A one-dimensional cluster A₃BC with contact forces

The real line holds three bosons A of mass 9, one particle B of mass 3 and one particle C of mass 2. H = Σpᵢ²/2mᵢ + Σgᵢⱼδ(xᵢ − xⱼ) over ten pairs (ħ = 1), where g(AA) = −3, g(AB) = −1, g(AC) = 0 and g(BC) = −3. Is A₃BC stable, and where is the bottom E of its spectrum?

Decimal bounds, including those on the margin of stability, are rounded outwards (lower ones down, upper ones up). Percentages come from the printed bounds.

A pair of reduced mass μ has the cusp exp(−κ|x|), with κ = −μg: κ(AA) = 3 × 9/2 = 27/2, κ(AB) = 1 × 9/4 = 9/4, κ(AC) = 0 × 18/11 = 0 and κ(BC) = 3 × 6/5 = 18/5. So A₂ is bound at −½ × 27/2 × 3 = −81/4, AB is bound at −½ × 9/4 × 1 = −9/8 and BC is bound at −½ × 18/5 × 3 = −27/5.

Hall–Post: the internal kinetic energy is the sum of the pairs' relative ones with weights (mᵢ + mⱼ)/32, and each weight divides that pair's energy. That gives E ≥ −3 × (81/4)/(9/16) − 3 × (9/8)/(3/8) − (27/5)/(5/32) = −3789/25 = −151.5600.

Barta: E is at least the least Hψ/ψ of any positive ψ. The product ψ of the ten cusps cancels every δ, and decays in each gap at the rate a = Σκ of the pairs spanning it. With vᵢ = −∂ᵢ ln ψ/mᵢ, the ten orderings up to reflection have
ordering | a | v | Hψ/ψ = −Σ½mv² | probability, rounded to sum to 1
AAABC | 117/4, 63/2, 27/4, 18/5 | −13/4, −1/4, 11/4, 21/20, 9/5 | −6939/80 | 0.4062
AAACB | 117/4, 63/2, 27/4, 207/20 | −13/4, −1/4, 11/4, −9/5, 69/20 | −1647/16 | 0.1413
AABAC | 117/4, 63/2, 657/20, 18/5 | −13/4, −1/4, −9/20, 13/4, 9/5 | −7911/80 | 0.0835
AABCA | 117/4, 63/2, 657/20, 117/4 | −13/4, −1/4, −9/20, 9/5, 13/4 | −7911/80 | 0.0103
AACAB | 117/4, 63/2, 351/10, 207/20 | −13/4, −1/4, −9/5, 11/4, 69/20 | −1647/16 | 0.0272
AACBA | 117/4, 63/2, 351/10, 117/4 | −13/4, −1/4, −9/5, 39/20, 13/4 | −8343/80 | 0.0096
ABAAC | 117/4, 351/10, 657/20, 18/5 | −13/4, −39/20, 1/4, 13/4, 9/5 | −8343/80 | 0.0749
ABACA | 117/4, 351/10, 657/20, 117/4 | −13/4, −39/20, 1/4, 9/5, 13/4 | −8343/80 | 0.0092
ACAAB | 117/4, 657/20, 351/10, 207/20 | −13/4, −9/5, −1/4, 11/4, 69/20 | −1647/16 | 0.0261
BAAAC | 207/20, 351/10, 657/20, 18/5 | −69/20, −11/4, 1/4, 13/4, 9/5 | −1647/16 | 0.2117
The least value, in AACBA, ABAAC and ABACA, proves E ≥ −8343/80 = −104.2875. The probabilities go as 1/Πa, and averaging with their unrounded values gives E ≤ −30753/320 ≤ −96.1031.

The v need not be a gradient. Squaring ∂ᵢ + mᵢvᵢ proves E ≥ −max Σ½mv² whenever the separation speeds of two neighbours, before and after their exchange, add up to at least −2g: 6 for AA, 2 for AB, 0 for AC and 6 for BC. The optimum rounds to this, with v reversed and negated in mirror images.
ordering | v | Σ½mv²
AAABC | −3.42, −0.42, 2.58, 1.61, 3.19 | 97.44565
AAACB | −3.24, −0.24, 2.76, −1.38, 3.04 | 97.5444
AABAC | −3.31, −0.31, 0.15, 3.12, 2 | 97.57345
AABCA | −3.25, −0.25, −0.36, 2.05, 3.17 | 97.42945
AACAB | −3.22, −0.22, −1.5, 2.64, 3.38 | 97.6254
AACBA | −3.18, −0.18, −1.73, 1.86, 3.12 | 97.6387
ABAAC | −3.22, −1.4, 0.14, 3.14, 1.85 | 97.4767
ABACA | −3.18, −1.84, 0.27, 1.82, 3.11 | 97.7491
ACAAB | −3.16, −1.59, −0.31, 2.69, 3.35 | 97.29195
BAAAC | −2.97, −2.79, 0.21, 3.21, 1.64 | 97.5163
In BAAAC, for instance, BA has 0.18 + 1.82 = 2 with ABAAC, AA has 2 × 3 = 6 and AC has −1.57 + 1.57 = 0 with BAACA. Hence E ≥ −97.7491.

For an upper bound, let the rate in a gap depend freely on the two groups that it separates: a = 29.7 for A–A₂BC, 9.9 for B–A₃C, 4.6 for C–A₃B, 32.6 for A₂–ABC, 34.8 for AB–A₂C, 32.9 for AC–A₂B and 8.6 for BC–A₃.
ordering | probability | v | Σ½mv² | contacts Σga
AAABC | 0.3278 | −3.3, −29/90, 8/3, 4/3, 2.3 | 89.43 | −89.1 − 97.8 − 8.6 − 13.8 = −209.3
AAACB | 0.1523 | −3.3, −29/90, 8/3, −0.65, 3.3 | 98.23 | −89.1 − 97.8 − 29.7 = −216.6
AABAC | 0.0857 | −3.3, −29/90, −0.1, 283/90, 2.3 | 99.27 | −89.1 − 32.6 − 32.9 = −154.6
AABCA | 0.0133 | −3.3, −29/90, −0.1, 1.6, 3.3 | 101.1 | −89.1 − 32.6 − 98.7 = −220.4
AACAB | 0.0376 | −3.3, −29/90, −1.1, 83/30, 3.3 | 101.5 | −89.1 − 9.9 = −99
AACBA | 0.0125 | −3.3, −29/90, −1.1, 1.7, 3.3 | 104.0 | −89.1 − 104.4 − 29.7 = −223.2
ABAAC | 0.0803 | −3.3, −1.7, 19/90, 283/90, 2.3 | 103.3 | −29.7 − 34.8 − 98.7 = −163.2
ABACA | 0.0124 | −3.3, −1.7, 19/90, 1.6, 3.3 | 105.1 | −29.7 − 34.8 = −64.5
ACAAB | 0.0373 | −3.3, −1.6, −19/90, 83/30, 3.3 | 102.5 | −104.4 − 9.9 = −114.3
BAAAC | 0.2408 | −3.3, −83/30, 19/90, 283/90, 2.3 | 100.8 | −9.9 − 104.4 − 98.7 = −213
The unrounded entries give E ≤ −96.8112, and sums of 3, 8 and 24 such functions, with identical particles told apart and then symmetrized, give −96.8927, −97.0323 and −97.0765 (3.7 s).

Against E ≤ −97.0765, relative gaps are 56% for Hall–Post, 7.4% for Barta and 0.44% for the unrounded v, whose bound is −97.5042 (30 ms). Uncertified, the optimum's multipliers (and the trial state) give probability 0.255 (0.299) to AAABC, 0.285 (0.268) to BAAAC and 0.179 (0.152) to AAACB, the trial state's three likeliest orderings, while ⟨δ⟩ is 18.22 (18.19) for AA, 6.26 (6.17) for AB, 2.78 (3.08) for AC and 4.09 (3.94) for BC.

The same bound on the fragments gives thresholds of at least −90.7636 for C + A₃B, −432/5 for BC + A₃, at least −81.0001 for B + A₃C, at least −30.9120 for A + A₂BC, at least −27.1291 for A₂ + ABC, at least −24.6300 for AC + A₂B and at least −21.3751 for AB + A₂C. So A₃BC is stable, by at least 6.3129, or about 6.5% of |E|.